Density-matrix bounds for SNO⁻ as O–N–S bends, (6e, 6o)

The model geometry is Cs, with these bond lengths in Å: N–O 1.22; N–S 1.72. Angle: S–N–O 118°. From there the angle O–N–S is set to θ = 90°, 105°, 120°, 135°, 150°, 165° and 180°. At each point H is the Coulomb Hamiltonian of 6 electrons in the 6 natural orbitals of a ¹A′ CASSCF/cc-pVDZ solution, with 13 inner orbitals (11 a′, 2 a″) kept full. This finite model is defined by its integrals in double precision, and its lower bounds say nothing about the continuum.

Orbitals at 120° (Cs labels; main atomic weights):
1 (a′): σ(N–O); O 2p 52%, N 2p 40%
2 (a′): σ(N–S); N 2p 51%, S 3p 39%
3 (a″): π(N–O); O 2p 63%, N 2p 36%
4 (a″): π*(N–O); N 2p 56%, O 2p 35%
5 (a′): σ*(N–O, N–S); S 3p 26%, N 2p 21%, N 2s 21%
6 (a′): σ*(N–O, N–S); N 2p 43%, S 3p 24%

E(θ) is H's lowest singlet eigenvalue, in millihartree (mEh) from −526.767 hartree. The correlation energy will mean its depth below the restricted Hartree–Fock solution of H that is reached from Φ, the closed-shell determinant of these orbitals with most weight in that state. How do the lower bounds hold up along this path, and do MP2 or coupled cluster fall below them?

Energy bounds are rounded outwards (lower ones down, upper ones up), and MP2, CCSD and CCSD(T) energies towards E. The bounds' gaps, and the percentages that follow, come from the printed numbers.

⟨H⟩ is linear in the one- and two-electron density matrices (the moments), so its minimum under conditions that every state obeys is a lower bound, here certified in interval arithmetic. The minimizing moments are called the optimum. With annihilators a, occupations n = a†a and their total N, ⟨B†B⟩ ≥ 0 for any linear combination B of monomials aa (D), a†a† (Q) or a†a (G). For aaa (T1) or a†aa (T2), the three-electron terms cancel in ⟨B†B + BB†⟩ ≥ 0. The moments are spin-invariant, and obey the sum rules ⟨X(N − 6)⟩ = ⟨XS_z⟩ = 0 for X = 1 or a†a.

Full CI gives the trial state Ψ (¹A′), which is numerically exact, so the gaps below are the lower bounds' own slack.
θ | natural occupations | weight of Φ | correlation energy | E ≤
90° | 1.97 1.97 1.92 0.08 0.03 0.03 | 0.93 | 122 | −53.072
105° | 1.97 1.97 1.92 0.08 0.03 0.03 | 0.93 | 118 | −107.006
120° | 1.97 1.97 1.93 0.07 0.03 0.03 | 0.94 | 116 | −117.043
135° | 1.97 1.97 1.93 0.07 0.04 0.02 | 0.94 | 115 | −100.112
150° | 1.97 1.97 1.93 0.07 0.04 0.02 | 0.93 | 115 | −66.439
165° | 1.97 1.97 1.93 0.07 0.04 0.02 | 0.94 | 113 | −26.956
180° | 1.98 1.97 1.93 0.07 0.03 0.02 | 0.94 | 107 | −2.989

Lower bounds, with each gap as a share of the correlation energy:
θ | DQ | DQG | DQG+T1 | DQG+T1+T2
90° | −502 (368%) | −59.76 (5.5%) | −55.54 (2.0%) | −53.544 (0.39%)
105° | −531 (359%) | −113.41 (5.4%) | −109.27 (1.9%) | −107.451 (0.38%)
120° | −527 (353%) | −123.36 (5.4%) | −119.21 (1.9%) | −117.471 (0.37%)
135° | −502 (349%) | −106.56 (5.6%) | −102.27 (1.9%) | −100.538 (0.37%)
150° | −464 (346%) | −73.20 (5.9%) | −68.66 (1.9%) | −66.869 (0.37%)
165° | −419 (347%) | −34.14 (6.4%) | −29.29 (2.1%) | −27.382 (0.38%)
180° | −387 (359%) | −9.94 (6.5%) | −5.29 (2.2%) | −3.365 (0.35%)
mean seconds | 0.03 | 0.04 | 0.09 | 0.4

Next is the DQG optimum, uncertified. An eigenvalue is the least value of a condition's mean square over B with coefficients of norm 1 (– if above −10⁻⁵).
θ | DQG gap | largest difference from Ψ's occupations | T1 eigenvalue | T2 eigenvalue | gap closed by T1
90° | 6.688 | 0.0096 | −0.0056 | −0.0077 | 63%
105° | 6.404 | 0.0089 | −0.0051 | −0.0072 | 65%
120° | 6.317 | 0.0084 | −0.0051 | −0.0074 | 66%
135° | 6.448 | 0.0083 | −0.0055 | −0.0080 | 67%
150° | 6.761 | 0.0088 | −0.0063 | −0.0088 | 67%
165° | 7.184 | 0.0093 | −0.0063 | −0.0089 | 68%
180° | 6.951 | 0.0080 | −0.0056 | −0.0083 | 67%

At 120°, Ψ has the leading weights |222000⟩ 0.935, |220200⟩ 0.028, |121110⟩ 0.0083 (digits are occupations of that point's natural orbitals, in order). The DQG optimum violates T2, for example on orbitals 1 [σ(N–O)], 2 [σ(N–S)] and 6 [σ*(N–O, N–S)]. Take B₁ = a†₁↓a₆↑a₂↑ and B₂ = a†₂↓a₆↑a₂↑ (braces are anticommutators).
rounded mean of | Ψ | DQG
{B₁†, B₁} = (1−n₁↓)n₂↑n₆↑ + n₁↓(1−n₂↑)(1−n₆↑) = n₁↓ − n₁↓n₂↑ − n₁↓n₆↑ + n₂↑n₆↑ | 0.0080 | 0.0053
{B₂†, B₂} = n₂↑(1−n₂↓)n₆↑ + (1−n₂↑)n₂↓(1−n₆↑) | 0.0013 | 0.0005
{B₁†, B₂} = −[n₂↑n₆↑ − (1−n₂↑)(1−n₆↑)]a†₂↓a₁↓ = (1 − n₂↑ − n₆↑)a†₂↓a₁↓ | 0.0027 | 0.0043
In the last column the cross term's size exceeds the Cauchy–Schwarz limit √(0.0053×0.0005) = 0.0016. For B = B₁ − B₂, ⟨B†B + BB†⟩ = 0.0053 + 0.0005 − 2×0.0043 = −0.0028, against 0.0039 in Ψ. Alone, this 2×2 block gives E ≥ −123.18, closing 2.8% of the gap.

That optimum also violates T1, for example on orbitals 1 [σ(N–O)], 2 [σ(N–S)] and 5, 6 [σ*(N–O, N–S)]. Take B₁ = a₅↓a₅↑a₂↑, B₂ = a₅↓a₅↑a₁↑ and B₃ = a₆↓a₆↑a₂↑, with {B₂†, B₃} = 0.
rounded mean of | Ψ | DQG
{B₁†, B₁} = n₂↑n₅↑n₅↓ + (1−n₂↑)(1−n₅↑)(1−n₅↓) = 1 − n₂↑ − n₅↑ − n₅↓ + n₂↑n₅↑ + n₂↑n₅↓ + n₅↑n₅↓ | 0.0086 | 0.0086
{B₂†, B₂} = n₁↑n₅↑n₅↓ + (1−n₁↑)(1−n₅↑)(1−n₅↓) | 0.0075 | 0.0048
{B₃†, B₃} = n₂↑n₆↑n₆↓ + (1−n₂↑)(1−n₆↑)(1−n₆↓) | 0.0052 | 0.0033
{B₁†, B₂} = [n₅↑n₅↓ − (1−n₅↑)(1−n₅↓)]a†₂↑a₁↑ = −(1 − n₅↑ − n₅↓)a†₂↑a₁↑ | 0.0051 | 0.0070
{B₁†, B₃} = [n₂↑ + (1−n₂↑)]a†₅↑a†₅↓a₆↓a₆↑ = a†₅↑a†₅↓a₆↓a₆↑ | 0.0045 | 0.0053
For B = B₁ − B₂ − B₃, the last column gives ⟨B†B + BB†⟩ = 0.0086 + 0.0048 + 0.0033 − 2×0.0070 − 2×0.0053 = −0.0079, against 0.0021 in Ψ. Alone, this 3×3 block gives E ≥ −123.20, closing 2.5% of the gap.

At 165°, where the DQG gap is largest in mEh, Ψ has the leading weights |222000⟩ 0.936, |220200⟩ 0.026, |202020⟩ 0.0071. The DQG optimum violates T2, for example on orbitals 2 [σ(N–O, N–S)], 3 [π(N–O)], 4 [π*(N–O)] and 5 [σ*(N–O, N–S)]. Take B₁ = a†₂↓a₃↓a₃↑ and B₂ = a†₅↑a₄↑a₃↑.
rounded mean of | Ψ | DQG
{B₁†, B₁} = (1−n₂↓)n₃↑n₃↓ + n₂↓(1−n₃↑)(1−n₃↓) = n₂↓ − n₂↓n₃↑ − n₂↓n₃↓ + n₃↑n₃↓ | 0.0401 | 0.0396
{B₂†, B₂} = n₃↑n₄↑(1−n₅↑) + (1−n₃↑)(1−n₄↑)n₅↑ | 0.0023 | 0.0011
{B₁†, B₂} = [n₃↑ + (1−n₃↑)]a†₃↓a†₅↑a₄↑a₂↓ = a†₃↓a†₅↑a₄↑a₂↓ | 0.0059 | 0.0110
In the last column the cross term's size exceeds the Cauchy–Schwarz limit √(0.0396×0.0011) = 0.0066. For B = B₁ − 3B₂, ⟨B†B + BB†⟩ = 0.0396 + 9×0.0011 − 6×0.0110 = −0.0165, against 0.0254 in Ψ. Alone, this 2×2 block gives E ≥ −33.99, closing 2.1% of the gap.

That optimum also violates T1, for example on orbitals 2 [σ(N–O, N–S)], 3 [π(N–O)], 4 [π*(N–O)] and 5 [σ*(N–O, N–S)]. Take B₁ = a₅↑a₃↓a₃↑ and B₂ = a₄↑a₃↑a₂↓.
rounded mean of | Ψ | DQG
{B₁†, B₁} = n₃↑n₃↓n₅↑ + (1−n₃↑)(1−n₃↓)(1−n₅↑) = 1 − n₃↑ − n₃↓ − n₅↑ + n₃↑n₃↓ + n₃↑n₅↑ + n₃↓n₅↑ | 0.0392 | 0.0377
{B₂†, B₂} = n₂↓n₃↑n₄↑ + (1−n₂↓)(1−n₃↑)(1−n₄↑) | 0.0015 | 0.0009
{B₁†, B₂} = −[n₃↑ + (1−n₃↑)]a†₃↓a†₅↑a₄↑a₂↓ = −a†₃↓a†₅↑a₄↑a₂↓ | −0.0059 | −0.0110
In the last column the cross term's size exceeds the Cauchy–Schwarz limit √(0.0377×0.0009) = 0.0058. For B = B₁ + 3B₂, ⟨B†B + BB†⟩ = 0.0377 + 9×0.0009 − 6×0.0110 = −0.0202, against 0.0173 in Ψ. Alone, this 2×2 block gives E ≥ −34.04, closing 1.4% of the gap.

At 180°, Ψ has the leading weights |222000⟩ 0.942, |220200⟩ 0.025, |211110⟩ 0.013. The DQG optimum violates T1, for example on orbitals 2 [σ(N–O)], 3 [π(N–O)] and 5 [σ*(N–O)]. Take B₁ = a₅↓a₃↑a₂↑ and B₂ = a₅↑a₃↓a₂↑.
rounded mean of | Ψ | DQG
{B₁†, B₁} = n₂↑n₃↑n₅↓ + (1−n₂↑)(1−n₃↑)(1−n₅↓) = 1 − n₂↑ − n₃↑ − n₅↓ + n₂↑n₃↑ + n₂↑n₅↓ + n₃↑n₅↓ | 0.0067 | 0.0031
{B₂†, B₂} = n₂↑n₃↓n₅↑ + (1−n₂↑)(1−n₃↓)(1−n₅↑) | 0.0034 | 0.0008
{B₁†, B₂} = [n₂↑ + (1−n₂↑)]a†₃↑a†₅↓a₅↑a₃↓ = a†₃↑a†₅↓a₅↑a₃↓ | 0.0018 | 0.0032
In the last column the cross term's size exceeds the Cauchy–Schwarz limit √(0.0031×0.0008) = 0.0016. For B = B₁ − B₂, ⟨B†B + BB†⟩ = 0.0031 + 0.0008 − 2×0.0032 = −0.0025, against 0.0065 in Ψ. Alone, this 2×2 block gives E ≥ −9.91, closing 0.4% of the gap.

MP2, CCSD (iterated from the CISD amplitudes) and CCSD(T) are floating-point values for the same H, on the restricted Hartree–Fock solution that Φ relaxes to.
θ | HOMO–LUMO gap (hartree) | MP2 | CCSD | CCSD(T)
90° | 0.77 | −36.6 | −51.54 | −52.29
105° | 0.79 | −90.3 | −105.61 | −106.31
120° | 0.80 | −100.0 | −115.69 | −116.39
135° | 0.80 | −82.5 | −98.75 | −99.48
150° | 0.81 | −48.2 | −65.01 | −65.80
165° | 0.81 | −8.8 | −25.44 | −26.32
180° | 0.81 | 12.5 | −1.49 | −2.36
All the values shown lie above the upper bounds, and so above E.

One point's lower bound and another's upper bound enclose E(180°) − E(120°), which the trial energies put at 114.054.
conditions | at least | at most | width over that
DQG | −9.94 − (−117.043) = 107.103 | −2.989 − (−123.36) = 120.371 | 12%
DQG+T1 | −5.29 − (−117.043) = 111.753 | −2.989 − (−119.21) = 116.221 | 3.9%
DQG+T1+T2 | −3.365 − (−117.043) = 113.678 | −2.989 − (−117.471) = 114.482 | 0.70%
DQG proves that 120° is the lowest of these points in this orbital space, whereas DQ cannot rule out 90°, 105°, 135°, 150°, 165° or 180°.